A renormalized lower bound for the spin-1 XXZ chain with single-ion anisotropy and a field along x

Each site n ∈ ℤ has a spin Sₙ of length 1 (ħ = 1), and

H = Σₙ [SˣₙSˣₙ₊₁ + SʸₙSʸₙ₊₁ + 2 SᶻₙSᶻₙ₊₁ + 0.5 (Sᶻₙ)² − 2 Sˣₙ].

Bound the ground-state energy per site, e, by consistent marginals that a matrix-product tensor compresses.

Bounds are rounded outwards (lower ones down, upper ones up). Gaps come from the printed numbers.

Turning every second spin by π about x makes the summand SˣₙSˣₙ₊₁ − SʸₙSʸₙ₊₁ − 2 (SᶻₙSᶻₙ₊₁ + Sˣₙ) + 0.5 (Sᶻₙ)², and all below is in that frame. Take the matrix-product state with A(+) = [[10, −1], [1, 0]], A(0) = [[2, 4], [−4, 2]] and A(−) = [[0, 1], [−1, −1]]. On the entries 11, 12, 22 of a symmetric M, its transfer map M → ΣAMAᵀ is [[104, −4, 18], [2, −14, 7], [18, −14, 5]], with leading eigenvalue 107.00. Contracting with the left and right fixed points [[0.853, −0.023], [−0.023, 0.147]] and [[0.853, 0.023], [0.023, 0.147]] (shown rounded) gives ⟨SˣₙSˣₙ₊₁⟩ = −0.06198, ⟨SʸₙSʸₙ₊₁⟩ = 0.17124, ⟨SᶻₙSᶻₙ₊₁⟩ = 0.82264, ⟨(Sᶻₙ)²⟩ = 0.90578 and ⟨Sˣₙ⟩ = 0.28382, so e ≤ −1.9932. Bond dimension χ = 32 gives e ≤ −1.99961. The best product state found has −1.86378, which puts the correlation energy at about 0.13583. Gaps to −1.99961, in brackets below, are fractions of that.

Minimizing the energy over density matrices of a window whose left and right marginals agree gives e ≥ −2.358 on 2 sites (264%), −2.101 on 3 (75%), −2.022 on 4 (16%) and −2.0070 on 5 (5.4%), the last in 15 s.

Beyond four sites, keep only ω = (1⊗W⊗1)ρ(1⊗W⊗1)ᵀ, of side 9χ², where W sends the inner spins to the product of their matrices: ++ → [[99, −10], [10, −1]], +0 → [[24, 38], [2, 4]], +− → [[1, 11], [0, 1]], 0+ → [[24, −2], [−38, 4]], 00 → [[−12, 16], [−16, −12]], 0− → [[−4, −2], [−2, −6]], −+ → [[1, 0], [−11, 1]], −0 → [[−4, 2], [2, −6]], −− → [[−1, −1], [1, 0]], and so on. If R and L multiply in one more spin's matrix on the right and on the left, the next length's ω′ ⪰ 0 has tr_right ω′ = (1⊗R)ω(1⊗R)ᵀ and tr_left ω′ = (L⊗1)ω(L⊗1)ᵀ. The state is also averaged over the rotation by π about x, which the four-site ρ must respect. The true state meets all these conditions whatever the tensor, so each entry below is a lower bound on e. A column ends when it stalls, closes the gap or grows costly.

sites | side of ρ | the tensor above | a χ = 3 tensor with energy −1.99900
6 | 729 | −2.0049 (3.9%), 0.4 s | −2.0041 (3.3%), 3 s
8 | 6561 | −2.0032 (2.6%), 0.5 s | −2.00042 (0.60%), 5 s
12 | 3¹² | −2.0031 (2.6%), 0.9 s | −2.00010 (0.36%), 10 s
16 | 3¹⁶ | −2.0031 (2.6%), 1 s | −2.00009 (0.35%), 20 s

Compression leaves a gap of 0.00048 at best in this table, 15 times smaller than the 0.00739 of five full sites. A random χ = 2 tensor gives −2.0063 (4.9%) on 12 sites. Altogether −2.00009 ≤ e ≤ −1.99961. The lower bound comes from the table's entry for 16 sites and χ = 3, and the upper from the state with χ = 32, by separate certificates that are not printed.

uncertified mean, in the turned frame | optimum on 16 sites, χ = 3 | a trial state of large χ
SˣₙSˣₙ₊₁ | −0.0563 | −0.0545
SʸₙSʸₙ₊₁ | 0.1819 | 0.1797
SᶻₙSᶻₙ₊₁ | 0.8036 | 0.8052
(Sᶻₙ)² | 0.8973 | 0.8984
Sˣₙ | 0.3016 | 0.3022